Quantum Max Cut on a 3-regular graph with 12 vertices and 18 edges

On 12 qubits, hᵢⱼ = (1 − SWAPᵢⱼ)/2 projects on a singlet. Bound the top eigenvalue λ of Σ hᵢⱼ over the 18 edges 1–2, 1–4, 1–8, 2–3, 2–12, 3–4, 3–6, 4–5, 5–6, 5–11, 6–7, 7–8, 7–9, 8–9, 9–10, 10–11, 10–12, 11–12.

Bounds are rounded outwards (lower ones down, upper ones up). Percentages come from the printed bounds, and the share of λ that the matching achieves is rounded down.

Any state's score bounds λ from below. A maximum cut, {1,3,5,7,10,12} | {2,4,6,8,9,11}, misses 8–9, 10–12, and scores 16/2 as a product state. Singlets on the matching 1–8, 2–12, 3–4, 5–11, 6–7, 9–10 leave 1/4 on the other edges, and score 6 + 12/4 = 9.

From above, a star of d edges has Σh ≤ (d+1)/2, so the positive parts of 2⟨h⟩ − 1 form a fractional matching. Its dual, yᵢ + yⱼ ≥ 1 with y = 1/2 on every vertex, gives λ ≤ (18 + 6)/2 = 12.

Squares of Hermitian operators are nonnegative, and expand by h² = h and {hᵢⱼ, hᵢₖ} = (hᵢⱼ + hᵢₖ − hⱼₖ)/2. Images are under the 4 symmetries generated by (1 2)(3 4)(5 6)(7 11)(8 12)(9 10) and (1 6)(2 5)(3 4)(7 8)(11 12).
  (8 − 3h₁,₂ − 4h₁,₄ − 5h₁,₈)² = 64 − 25.5h₁,₂ − 32h₁,₄ − 37.5h₁,₈ − 6h₂,₄ − 7.5h₂,₈ − 10h₄,₈, weight 19, 4 images
  (9 − 4(h₁,₄ + h₄,₅) − 6h₃,₄)² = 81 − 36(h₁,₄ + h₄,₅) − 48h₃,₄ − 12(h₁,₃ + h₃,₅) − 8h₁,₅, weight 10, 2 images
  (5 − 3(h₁,₈ + h₇,₈) − 2h₈,₉)² = 25 − 13.5(h₁,₈ + h₇,₈) − 10h₈,₉ − 4.5h₁,₇ − 3(h₁,₉ + h₇,₉), weight 19, 4 images
  (7 − 3(h₇,₉ + h₈,₉) − 5h₉,₁₀)² = 49 − 21(h₇,₉ + h₈,₉) − 30h₉,₁₀ − 4.5h₇,₈ − 7.5(h₇,₁₀ + h₈,₁₀), weight 16, 2 images
  (3 − 2(h₇,₈ + h₇,₉ + h₈,₉))² = 9 − 6(h₇,₈ + h₇,₉ + h₈,₉), weight 64, 2 images
The weighted sum is ≥ 0, with constant 4×19×64 + 2×10×81 + 4×19×25 + 2×16×49 + 2×64×9 = 11104. Dropping non-edges, each coefficient of −h should reach 969:
  1–2, 5–6: 2×19×25.5 = 969
  1–4, 2–3, 3–6, 4–5: 19×32 + 10×36 = 968, short by 1 each
  1–8, 2–12, 5–11, 6–7: 19×37.5 + 19×13.5 = 969
  3–4: 2×10×48 = 960, short by 9
  7–8, 11–12: 2×19×13.5 + 16×4.5 + 64×6 = 969
  7–9, 8–9, 10–11, 10–12: 19×3 + 19×10 + 16×21 + 64×6 = 967, short by 2 each
  9–10: 2×16×30 = 960, short by 9
Since h ≤ 1, λ ≤ (11104 + 30)/969 < 11.4902.

Diagonalization certifies 10.69893 ≤ λ ≤ 10.69894. Measured from the lower end, the stars are 12% off and these squares 7.4%. At level k of a hierarchy, a semidefinite program finds the best sum of squares of degree-k polynomials in Paulis or swaps:
  Pauli level 1 (21 moments): λ ≤ 15.5938, 46% off
  swap level 1 (421 moments, 0.2 s): λ ≤ 10.9702, 2.5% off
  Pauli level 2 (421 moments, 0.6 s): λ ≤ 10.7707, 0.67% off
  swap level 1 plus products of two edges (1684 moments, 6 s): λ ≤ 10.69921, 0.0026% off

Uncertified ⟨h⟩ at swap level 1 (in brackets, the top eigenstate), for one edge of each symmetry class: 0.59 (0.61) on 1–2, 0.62 (0.61) on 1–4, 0.72 (0.69) on 1–8, 0.69 (0.68) on 3–4, 0.61 (0.64) on 7–8, 0.42 (0.36) on 7–9, 0.85 (0.91) on 9–10.

Total spin 6 scores 0. For each lower total spin S, the top eigenvalue, and its bound from swap level 1 with ⟨hS²⟩ = S(S+1)⟨h⟩ imposed:
  S = 5, irrep [11,1], dimension 12 − 1 = 11: x/2 ≈ 2.866, where x² − 8x + 13 = 0; bound 2.948
  S = 4, irrep [10,2], dimension 66 − 12 = 54: 5.310; bound 5.711
  S = 3, irrep [9,3], dimension 220 − 66 = 154: 7.452; bound 7.918
  S = 2, irrep [8,4], dimension 495 − 220 = 275: 9.130; bound 9.488
  S = 1, irrep [7,5], dimension 792 − 495 = 297: 10.197; bound 10.528
  S = 0, irrep [6,6], dimension 924 − 792 = 132: 10.699; bound 10.961
Only S = 0 has a bound reaching λ.

By the printed squares alone, the matching achieves 9/11.4902 ≥ 78.3% of λ.